Ground-state bootstrap of a double well coupled to three harmonic modes

On the whole of ℝ⁴, with ħ = 1, H = ½(p_x² + p_y² + p_z² + p_w²) + V and
  V = (x² − 3)² + 0.5(y − x²/4)² + 0.25z² + 0.5x²z² + 2(w − z)².
Bound the ground energy E₀ on both sides.

Bounds, including derived ones, are rounded outwards (lower ones down, upper ones up). Widths, growth factors and percentages come from the printed numbers, and keep two significant digits.

Expanded, V = 1.03125x⁴ + 0.5x²z² − 0.25x²y − 6x² + 0.5y² + 2.25z² − 4zw + 2w² + 9. The ground state is invariant under x → −x and (z, w) → (−z, −w). The partial derivatives of V are
  V_x = 4.125x³ + xz² − 0.5xy − 12x
  V_y = −0.25x² + y
  V_z = x²z + 4.5z − 4w
  V_w = −4z + 4w
Stationarity, ⟨[H, O]⟩ = 0, gives
  O = xp_x: ⟨p_x²⟩ = 4.125⟨x⁴⟩ + ⟨x²z²⟩ − 0.5⟨x²y⟩ − 12⟨x²⟩
  O = yp_y: ⟨p_y²⟩ = −0.25⟨x²y⟩ + ⟨y²⟩
  O = zp_z: ⟨p_z²⟩ = ⟨x²z²⟩ + 4.5⟨z²⟩ − 4⟨zw⟩
  O = wp_w: ⟨p_w²⟩ = −4⟨zw⟩ + 4⟨w²⟩
  O = p_y: −0.25⟨x²⟩ + ⟨y⟩ = 0
  O = zp_w − wp_z: −⟨x²zw⟩ − 4⟨z²⟩ − 0.5⟨zw⟩ + 4⟨w²⟩ = 0
So E₀ = ⟨ε⟩, with ε = 3.09375x⁴ + 1.5x²z² − 0.625x²y − 12x² + y² + 4.5z² − 8zw + 4w² + 9.

Every state has ⟨O†O⟩ ≥ 0, and the ground state also has ⟨O†[H, O]⟩ ≥ 0, as O cannot lower its energy. For O = ∂_x + W, with a polynomial W, these are ⟨P⟩ ≥ 0 and ⟨N⟩ ≥ 0, where
  P = xV_x + W² − W_x, N = ½V_xx − 2WV_x + 0.5|∇W|², and likewise in the other variables.

From below:
  O = ∂_x + 0.2x: P₁ = 4.125x⁴ + x²z² − 0.5x²y − 11.96x² − 0.2
  O = ∂_y + y − 0.2x²: P₂ = 0.04x⁴ − 0.65x²y + 2y² − 1
  O = ∂_z + 1.8z − 1.2w: P₃ = x²z² + 7.74z² − 8.32zw + 1.44w² − 1.8
  O = ∂_w − 1.2z + 1.6w: P₄ = 1.44z² − 7.84zw + 6.56w² − 1.6
  ε − 0.5P₁ − 0.49P₂ − 0.48P₃ − 0.5P₄ + 0.14V_y = 1.01165x⁴ + 0.52x²z² − 0.0565x²y − 6.055x² + 0.02y² + 0.0648z² − 0.0864zw + 0.0288w² + 0.14y + 11.254
This equals 2.1 + 0.0648(z − (2/3)w)² + 0.52x²z² + vᵀGv, where the positive pivots of G's Gaussian elimination show that it is a sum of squares:
  v = (y, x², 1), G = [0.02, −0.02825, 0.07; −0.02825, 1.01165, −3.0275; 0.07, −3.0275, 9.154], pivots ≈ 0.020, 0.97, 0.083
Hence E₀ ≥ 2.1.

Give weight 1 to x and z and weight 2 to y, w and each momentum. Both conditions, for all O up to a total weight, and stationarity, for products of two such O, form a semidefinite program in the moments. Its least and greatest ⟨H⟩ bound E₀, and its duals are checked exactly. The width between the bounds is relative to the zero-point energy, E₀ − min V ≈ 5.03.

constraints | free moments | lower | upper | width | seconds
⟨V⟩ with position moments only | 11 | 0 | none | — | 0.04
weight 2, without ⟨O†[H, O]⟩ ≥ 0 | 10 | 2.22 | none | — | 0.06
weight 2 (12 operators) | 10 | 2.22 | 8.85 | 1.3 | 0.1
weight 3 (28 operators) | 34 | 4.81 | 8.36 | 0.71 | 0.2
weight 4 (72 operators) | 83 | 5.0260 | 5.0351 | 0.0018 | 2
weight 5 (144 operators) | 219 | 5.02967 | 5.0316 | 3.8×10⁻⁴ | 37

Trial states give E₀ ≤ 5.25 (Hartree product) and E₀ ≤ 5.03028 (26 oscillator states a variable). The bootstrap's upper bound passes the first at weight 4.

With constraints left out at weight 4, each bound's distance from the opposite end of the best interval, [5.02967, 5.03028], grows by the factor in brackets:

restriction | lower | upper
momenta appear in no product | 4.31 (×170) | 8.71 (×680)
no O above weight 2 mixes three variables | 5.0256 (×1.1) | 5.0361 (×1.2)
⟨O†O⟩ only without momenta | 3.28 (×410) | 5.27 (×44)
⟨O†[H, O]⟩ ≥ 0 only to weight 3, stationarity kept | 4.92 (×26) | 7.14 (×390)
⟨O†O⟩ only to weight 3 | 4.957 (×17) | 5.21 (×33)

The same constraints bound other means. The further columns are uncertified.

mean of | certified at weight 4 | a loose optimum at weight 2, without ⟨O†[H, O]⟩ ≥ 0 | Hartree product state
y | [0.6731, 0.6774] | 0.75 | 0.68
x² | [2.692, 2.710] | 3.007 | 2.72
y² | [0.9616, 0.9668] | 1.07 | 0.96
z² | [0.24993, 0.25083] | 0.57 | 0.19
w² | [0.35358, 0.35424] | 0.62 | 0.25
x²y² | [2.664, 2.692] | not fixed | 2.62
zw | [0.13276, 0.13351] | 0.42 | 0 within 10⁻⁴
y²w² | [0.3391, 0.3405] | not fixed | 0.24
x⁴ | [8.430, 8.499] | 9.042 | 8.57

The loose optimum has ⟨x⁴⟩/⟨x²⟩² = 1.00, as if |x| took a single value, while the true ratio is in [1.147, 1.173]. The variance of z is at least 0.249, so the dipole sum rule makes its polarizability at least 4 × 0.249² ≥ 0.248. A Gaussian with variances 0.11, 0.5, 0.19 and 0.25, centred at (1.6, 0.68, 0, 0), gives E₀ ≤ 5.271, above the best upper bound by 4.8% of the zero-point energy.